Two-electron density-matrix bounds for quintet NbCl, (10e, 9o)

The bond length is set to 2.30 Å. H is the Coulomb Hamiltonian of 10 electrons in the 9 natural orbitals of a ⁵B₂ CASSCF/def2-SVP (core potential on Nb) solution, with 10 inner orbitals (6 a₁, 2 b₁, 2 b₂) kept full. This finite model is defined by its integrals in double precision, and its lower bounds say nothing about the continuum.

Orbitals (C2v labels; main atomic weights; outer means beyond the valence shells):
1 (b₁), 2 (b₂): Cl 3pπ
3 (a₁): σ on Cl; Cl 3p 84%, Cl 3s 9%
4 (b₁): Nb 4dπ
5 (a₁): on Nb; Nb 4d 83%, Nb 5s 15%
6 (a₂): Nb 4dδ
7 (a₁): on Nb; Nb 5s 59%, Nb 4d 36%
8 (a₁): outer Cl dσ
9 (b₂): outer Cl dπ

The determinant Φ with occupations |222111100⟩ and unpaired spins up lies at −515.7454 hartree. E is H's lowest quintet eigenvalue, in millihartree (mEh) from there, and −E will be called the correlation energy. How closely does each positivity condition bound E, and what does it forbid?

Energy bounds are rounded outwards (lower ones down, upper ones up). The gaps and percentages that follow come from the printed numbers, and are rounded down where marked ≥.

⟨H⟩ is linear in the one- and two-electron density matrices (the moments), so its minimum under conditions that every state obeys is a lower bound, here certified in interval arithmetic. The minimizing moments are called the optimum. With annihilators a, occupations n = a†a and their total N, ⟨B†B⟩ ≥ 0 for any linear combination B of monomials aa (D), a†a† (Q) or a†a (G). For aaa (T1) or a†aa (T2), the three-electron terms cancel in ⟨B†B + BB†⟩ ≥ 0. T2′ is ⟨B†B + CC†⟩ ≥ 0, where C is of type a†aa and B adds single annihilators to it. The moments are averaged over the quintet (Ψ's below, too), and obey the sum rules ⟨S²⟩ = 6 and ⟨X(N − 10)⟩ = 0 for X = 1 or a†a. So the 10 electrons form 12 singlet and 33 triplet pairs, and the 8 holes 7 and 21. The 498 distinct moments fill blocks of these sizes.
operators | A₁ | A₂ | B₁ | B₂
D, Q, spin 0 | 17 | 8 | 10 | 10
D, Q, spin 1 | 8 | 8 | 10 | 10
G, spin 0 | 25 | 16 | 20 | 20
G, spin 1 | 25 | 16 | 20 | 20
T1, spin 1/2 | 64 | 56 | 60 | 60
T1, spin 3/2 | 16 | 24 | 22 | 22
T2, spin 1/2 | 196 | 169 | 182 | 182
T2, spin 3/2 | 80 | 80 | 82 | 82

H couples Φ by V = 154 mEh to a function with occupations |211111111⟩ that lies Δ = 1816 above it, so those two alone reach about Δ/2 − √(V² + Δ²/4) = −13. Full CI (670 ⁵B₂ functions) gives a state Ψ with the leading weights |222111100⟩ 0.985, |211111111⟩ 0.0057, |220111120⟩ 0.0032, |202111102⟩ 0.0021, |220111102⟩ 0.0019, |202111120⟩ 0.00076 and occupations 1.999, 1.988, 1.983, 1.001, 1.000, 1.000, 1.000, 0.014, 0.014. Ψ proves E ≤ −28.2624 and is numerically exact, so a lower bound's gap to that is its own slack. Among cheaper upper bounds, CISD (121 functions) gives −28.00, CISDT (397 functions) gives −28.02 and CISDTQ (625 functions) gives −28.2621, with excitations counted by orbital occupations.

In the ladder, Pauli caps each spin orbital at one electron. An eigenvalue is the least value of a condition's mean square over B with coefficients of norm 1, and the last column has those below −10⁻⁵ of the next two conditions, at each optimum.
conditions | E ≥ | gap | gap over −E | seconds | eigenvalues
D | −5128 | 5099.7376 | 18044% | 0.1 | Q −4.0, G −20
D+Pauli | −4690 | 4661.7376 | 16494% | 0.2 | Q −1.0, G −8.0
DQ | −992 | 963.7376 | 3410% | 0.2 | G −2.1, T1 −0.50
DG | −34.85 | 6.5876 | 23% | 0.4 | Q −0.070, T1 −0.067
DQG | −31.55 | 3.2876 | 12% | 0.4 | T1 −0.0036, T2 −0.0062
DQG+T1 | −29.321 | 1.0586 | 3.7% | 1 | T2 −0.0010, T2′ −0.0011
DQG+T2 | −28.547 | 0.2846 | 1.0% | 6.0 | T1 −0.00002, T2′ −0.00017
DQG+T1+T2 | −28.546 | 0.2836 | 1.0% | 6.9 | T2′ −0.00017
DQG+T1+T2′ | −28.3068 | 0.0444 | 0.16% | 9.5 | –

D alone lets orbital 6 [Nb 4dδ] hold 4.99 electrons, and Pauli closes 8.6% of the D gap.

The D+Pauli optimum violates Q, for example on orbital 6 [Nb 4dδ]. For B = a†₆↑a†₆↓, B†B = (1−n₆↑)(1−n₆↓) = 1 − n₆↑ − n₆↓ + n₆↑n₆↓ has the rounded mean 0.000 in Ψ, but −1.000 in that optimum. In all, Q closes 79% of the D+Pauli gap. Imposing this inequality alone gives E ≥ −4675, or 0.4% of the gain from Q.

The DQ optimum violates G, for example on orbitals 6 [Nb 4dδ] and 9 [outer Cl dπ]. For B = a†₆↑a₉↑, B†B = (1−n₆↑)n₉↑ = n₉↑ − n₆↑n₉↑ has the mean 0.004 in Ψ, but −0.806 in that optimum. In all, G closes 99.7% of the DQ gap. Imposing this inequality alone gives E ≥ −989, or 0.3% of the gain from G. All of G on these 2 orbitals gives E ≥ −989, or 0.3% of that gain.

The DG optimum violates Q, for example on orbitals 3 [σ on Cl] and 4 [Nb 4dπ]. Take B₁ = a†₃↑a†₃↓ and B₂ = a†₄↑a†₄↓.
rounded mean of | Ψ | DG
B₁†B₁ = (1−n₃↑)(1−n₃↓) = 1 − n₃↑ − n₃↓ + n₃↑n₃↓ | 0.005 | 0.003
B₂†B₂ = (1−n₄↑)(1−n₄↓) = 1 − n₄↑ − n₄↓ + n₄↑n₄↓ | 0.000 | 0.001
B₁†B₂ = a₃↓a₃↑a†₄↑a†₄↓ = a†₄↑a†₄↓a₃↓a₃↑ | 0.000 | −0.033
In the last column the cross term's size exceeds the Cauchy–Schwarz limit √(0.003×0.001) = 0.002. For B = B₁ + B₂, ⟨B†B⟩ = 0.003 + 0.001 − 2×0.033 = −0.062, against 0.005 in Ψ. In all, Q closes 50% of the DG gap. Imposing this 2×2 block alone gives E ≥ −34.74, or 3.3% of the gain from Q. All of Q on these 2 orbitals gives E ≥ −34.74, or 3.3% of that gain.

The DQG optimum violates T1, for example on orbitals 4 [Nb 4dπ] and 8 [outer Cl dσ]. For B = a₈↑a₄↓a₄↑ (braces are anticommutators), {B†, B} = n₄↑n₄↓n₈↑ + (1−n₄↑)(1−n₄↓)(1−n₈↑) = 1 − n₄↑ − n₄↓ − n₈↑ + n₄↑n₄↓ + n₄↑n₈↑ + n₄↓n₈↑ has the mean 0.0002 in Ψ, but −0.0018 in that optimum. In all, T1 closes 68% of the DQG gap. Imposing this inequality alone gives E ≥ −31.53, or 0.9% of the gain from T1. All of T1 on these 2 orbitals gives E ≥ −31.53, or 0.9% of that gain.

The DQG optimum violates T2, for example on orbitals 3 [σ on Cl] and 4 [Nb 4dπ]. For B = a†₃↓a₄↓a₄↑, {B†, B} = (1−n₃↓)n₄↑n₄↓ + n₃↓(1−n₄↑)(1−n₄↓) = n₃↓ − n₃↓n₄↑ − n₃↓n₄↓ + n₄↑n₄↓ has the mean 0.0002 in Ψ, but −0.0020 in that optimum. In all, T2 closes 91% of the DQG gap. Imposing this inequality alone gives E ≥ −31.52, or 1.0% of the gain from T2. All of T2 on these 2 orbitals gives E ≥ −31.52, or 1.0% of that gain.

The DQG+T1 optimum violates T2, for example on orbitals 3 [σ on Cl], 4 [Nb 4dπ], 8 [outer Cl dσ] and 9 [outer Cl dπ]. Take B₁ = a†₄↓a₄↑a₃↑, B₂ = a†₉↓a₉↑a₈↑ and B₃ = a†₃↓a₈↑a₃↑, with {B₁†, B₂} = 0.
rounded mean of | Ψ | DQG+T1
{B₁†, B₁} = n₃↑n₄↑(1−n₄↓) + (1−n₃↑)(1−n₄↑)n₄↓ = n₄↓ + n₃↑n₄↑ − n₃↑n₄↓ − n₄↑n₄↓ | 0.49966 | 0.49954
{B₂†, B₂} = n₈↑n₉↑(1−n₉↓) + (1−n₈↑)(1−n₉↑)n₉↓ | 0.00388 | 0.00379
{B₃†, B₃} = n₃↑(1−n₃↓)n₈↑ + (1−n₃↑)n₃↓(1−n₈↑) | 0.00047 | 0.00039
{B₁†, B₃} = −[n₃↑ + (1−n₃↑)]a†₃↓a†₄↑a₈↑a₄↓ = −a†₃↓a†₄↑a₈↑a₄↓ | −0.00345 | −0.01143
{B₂†, B₃} = −[n₈↑ + (1−n₈↑)]a†₃↓a†₉↑a₉↓a₃↑ = −a†₃↓a†₉↑a₉↓a₃↑ | 0.00112 | 0.00117
For B = B₁ − 8B₂ + 28B₃, the last column gives ⟨B†B + BB†⟩ = 0.49954 + 64×0.00379 + 784×0.00039 − 56×0.01143 − 448×0.00117 = −0.11638, against 0.42150 in Ψ. In all, T2 closes 73% of the DQG+T1 gap. Imposing this 3×3 block alone gives E ≥ −29.297, or 3.1% of the gain from T2. All of T2 on these 4 orbitals gives E ≥ −29.277, or 5.7% of that gain.

T2′ closes 84% of the DQG+T1+T2 gap. Its eigenvalue −0.00017 at that optimum belongs to B = 0.94 a₈↑ + …

The optima's moments, here and above, are uncertified. In this selection, n with no arrow counts both spins, and S is an orbital's spin.
rounded mean of | Ψ | DQG+T1+T2′ | DQG+T1 | DQG | DQ
n₁ | 1.999 | 1.999 | 1.999 | 1.998 | 1.517
n₂ | 1.988 | 1.988 | 1.987 | 1.984 | 1.521
n₃ | 1.983 | 1.983 | 1.982 | 1.982 | 1.520
n₄ | 1.001 | 1.001 | 1.001 | 1.001 | 1.004
n₅ | 1.000 | 1.000 | 1.001 | 1.001 | 1.172
n₆ | 1.000 | 1.000 | 1.000 | 1.000 | 1.000
n₇ | 1.000 | 1.000 | 1.000 | 1.002 | 1.306
n₈ | 0.014 | 0.015 | 0.015 | 0.017 | 0.480
n₉ | 0.014 | 0.015 | 0.015 | 0.016 | 0.480
a†₈↑a†₈↓a₃↓a₃↑ | −0.056 | −0.056 | −0.058 | −0.056 | −0.102
a†₉↑a†₉↓a₂↓a₂↑ | −0.046 | −0.046 | −0.047 | −0.050 | −0.078
a†₉↑a†₉↓a₃↓a₃↑ | −0.044 | −0.044 | −0.045 | −0.045 | −0.073
S₆·S₇ | 0.250 | 0.250 | 0.250 | 0.249 | 0.000
S₅·S₆ | 0.250 | 0.250 | 0.250 | 0.250 | 0.000

So −28.3068 ≤ E ≤ −28.2624. CISD provably holds at least 28.00/31.55 ≥ 88.7% of the correlation energy by DQG, and 28.00/28.3068 ≥ 98.9% by DQG+T1+T2′.